Two-dimensional H₂⁺ at a bond length of 20, odd in x and z: finding a lower bound with a short, complete proof

An electron moves in the xz plane around two fixed nuclei on the z axis: A, of charge 1, at z = −10, and B, of charge 1, at z = 10. Its distances are a from A and b from B. E is the lowest level that is odd in x and z. In atomic units, without the constant Coulomb energy between A and B,
  H = −∇²/2 + V, with V = −1/a − 1/b.
A large variational calculation gives E ≈ −0.272137 (computed), and the continuum for this symmetry starts at 0. The task is to prove a lower bound without a basis set.

Use the elliptic coordinates λ = (a + b)/20 and μ = (a − b)/20, and let p = λ² − μ², so that λ ≥ 1, −1 ≤ μ ≤ 1 and V = −λ/(5p). The lowest state is unique and has no nodes beyond those that its symmetry forces, so it is χ times a function of λ and μ that is even in μ, where χ = xz. As ∇²χ = 0, ∇²(χf) = χΔf, where Δf = ∇²f + 2∇χ·∇f/χ. Then
  |∇λ|² = (λ² − 1)/(100p), |∇μ|² = (1 − μ²)/(100p), ∇λ·∇μ = 0, Δλ = λ/(20p) − 1/(50λp), Δμ = 1/(50μp) − μ/(20p).

The local energy of φ = χ exp(−S) is
  W = Hφ/φ = V + ΔS/2 − |∇S|²/2.
For any state ψ of this form, integration by parts gives ⟨ψ|H − W|ψ⟩ = ∫|∇ψ − ψ∇φ/φ|²/2 ≥ 0, so E ≥ inf W (Barta's inequality). Here S must be finite inside the region. It may have cusps, but no kink across a line, which would add a delta function to W. To be checked by hand, the proof must be short, so allow at most 25 terms in the numerator of W minus a constant, as one fraction in λ and μ. Limits are for ε → 0⁺. Proved bounds are rounded outwards.

A beam search adds simple terms to S one at a time, within that limit, with constants sized from the variational calculation. At each step it keeps up to three forms of S, judged by their gap to the computed E and the length of the numerator, and in all it tries about 100. The steps below retrace the start of the winning form, and show in hindsight that all but the last fall short of the final bound. Each new term is compared with others that are picked afterwards, from those that do clearly worse, or from the best few of those that are too long for the search.

Start with S = αλ, for which
  W = −α/(100λp) − α²(λ² − 1)/(200p) + (α − 8)λ/(40p).
A search over simple configurations finds a few that bound inf W from above.
  At λ = 1, μ = 1 − ε (at B), εW tends to C₁ = 3α/400 − 1/10, which must not be negative.
  At λ = 1.2, μ = 1 (on the axis, 2.0 from B), W is W₁ = −α²/200 + 13α/264 − 6/11.
So inf W ≤ W₁ + 9C₁ = −α²/200 + 1541α/13200 − 159/110, which is concave. Whatever the coefficients, that is at most −0.76.

Some candidates for a term βf, with all the coefficients optimized (computed):
  f | terms in the numerator | best β | inf W
  1/λ | 7 | −0.97 | −0.77
  μ² | 6 | −3.0 | −0.30
The winning form has f = μ², for which Δf = 3(1 − 2μ²)/(50p), so that S = αλ + βμ² and
  W = −α/(100λp) + β(1 − μ²)/(100p) + β/(50p) − α²(λ² − 1)/(200p) + (α − 8)λ/(40p) − βμ²/(20p) − β²μ²(1 − μ²)/(50p).

Some candidates for a term γf, with all the coefficients optimized (computed):
  f | terms in the numerator | best γ | inf W
  ln(λ) | 7 | 0.66 | −0.2818
  λμ² | 11 | no gain (meaning under about 1% of what is left to gain)
  ln(2 + λ + μ) + ln(2 + λ − μ) | 24 | 2.1 | −0.2822
  λ² | 8 | no gain
  μ⁶ | 10 | 0.22 | −0.2892
  ln(1.5 − μ²) | 14 | −0.40 | −0.2908
The winning form has f = ln(λ), for which Δf = (4 − 1/λ²)/(100p), so that S = αλ + βμ² + γ ln(λ) and
  W = −γ(λ² − 1)/(200λ²p) − γ/(100λ²p) − α/(100λp) + β(1 − μ²)/(100p) + (4β + 5γ)/(200p) + (α − 8)λ/(40p) − βμ²/(20p) − β²μ²(1 − μ²)/(50p) − (γ/λ + α)²(λ² − 1)/(200p).

Some candidates for a term δf, with all the coefficients optimized (computed):
  f | terms in the numerator | best δ | inf W
  ln(1.5 − μ²) | 17 | −0.40 | −0.2767
  ln(1 + λ² − μ²) | 25 | −0.40 | −0.2810
  ln(λ² + μ²) | 19 | −0.44 | −0.2813
  ln(0.5 + λ + μ) + ln(0.5 + λ − μ) | 27 | −0.26 | −0.2815
  μ⁶ | 11 | 0.21 | −0.2753
  1/(2 + μ) + 1/(2 − μ) | 27 | 4.3 | −0.2751
The winning form has f = μ⁶, for which Δf = 3(7μ⁴ − 10μ⁶)/(50p), so that S = αλ + βμ² + γ ln(λ) + δμ⁶.
The winning form has one more term, ln(1.3 − μ²), which raises inf W to about −0.2738 (computed). But no short proof is found beyond this step, so stop here.
This step's optimum has α ≈ 7.14, β ≈ −3.41, γ ≈ 0.646 and δ ≈ 0.211. To leave room to round the coefficients, aim for E ≥ −0.2757.

Round the coefficients to fractions one at a time, optimizing the rest again. Repeat with larger denominators, and keep the shortest proof found. With S = 7.15λ − 3.375μ² + 0.65 ln(λ) + 0.2μ⁶,
  p(V + 0.2757) = 0.2757λ² − 0.2λ − 0.2757μ²
  pΔS/2 = −0.00325/λ² − 0.0715/λ + 0.013 + 0.17875λ − 0.10125 + 0.2025μ² + 0.042μ⁴ − 0.06μ⁶
  p|∇S|²/2 = 0.005(0.65/λ + 7.15)²(λ² − 1) + 0.005(1 − μ²)(1.2μ⁵ − 6.75μ)²
The variables separate, as p(W + 0.2757) = F + G with
  F = −0.0011375/λ² − 0.025025/λ + 0.2665 − 0.067725λ + 0.0200875λ²
  G = −0.10125 − 0.0732μ² + 0.042μ⁴ − 0.06μ⁶ − 0.005(1 − μ²)(1.2μ⁵ − 6.75μ)²
Numerically, F is lowest near λ = 1.28, at 0.192478, and G near μ = 1.00, at −0.192450. As p > 0, it is enough to prove F ≥ 0.19246 and G ≥ −0.19246.
Clearing the denominators of F,
  N = 400000λ²(F − 0.19246) = −455 − 10010λ + 29616λ² − 27090λ³ + 8035λ⁴
Put λ = 1 + v, with v ≥ 0. Then
  N = 96 + 92v − 3444v² + 5050v³ + 8035v⁴
Rounding each coefficient down gives N ≥ 4Q, where
  Q = 24 + 23v − 875v² + 1250v³ + 2000v⁴
    Its terms come closest to cancelling near v = 0.28, so try simple squares, including some that are small there, and choose among them by linear programming:
    = (11 + 100v)(2 − 7v)²/4 + 16(2 − 25v²)²/5 + 1/5 + 41v²/4 + 25v³
Clearing the denominators of G,
  M = 400000(0.19246 + G) = 36484 − 120405μ² + 107925μ⁴ + 8400μ⁶ − 32400μ⁸ − 2880μ¹⁰ + 2880μ¹²
Using the symmetry, put μ = 1 − v, with 0 ≤ v ≤ 1. Then
  M = 4 + 12150v − 193575v² + 926700v³ − 1213275v⁴ + 208800v⁵ + 1157520v⁶ − 1676160v⁷ + 1263600v⁸ − 604800v⁹ + 187200v¹⁰ − 34560v¹¹ + 2880v¹²
    Its terms come closest to cancelling near v = 0.14, so try simple squares, including some that are small there, and choose among them by linear programming:
    = 4(1 + 2500v + 375v² + 1250v⁴)(1 − 8v + 7v²)² + 2210v(1 − 8v + 7v²)²(1 − v²) + 2v⁶(1 − v)(122915 + 50000v³ + 7944v⁵) + 400v⁵(1 − v)³(25 + 579v + 240v⁴) + 4v(1 − v)⁷(7 + 875v² + 28692v⁵)/7 + v² + 394v³ + 329v⁴ + 10250v⁵ + 1810v⁶/7 + 1140v⁹ + 1860v¹⁰ + 5856v¹¹ + 114768v¹³/7
In the final forms, every term is a product of squares and of factors that are nonnegative in the allowed ranges, so W ≥ −0.2757 everywhere, and E ≥ −0.2757.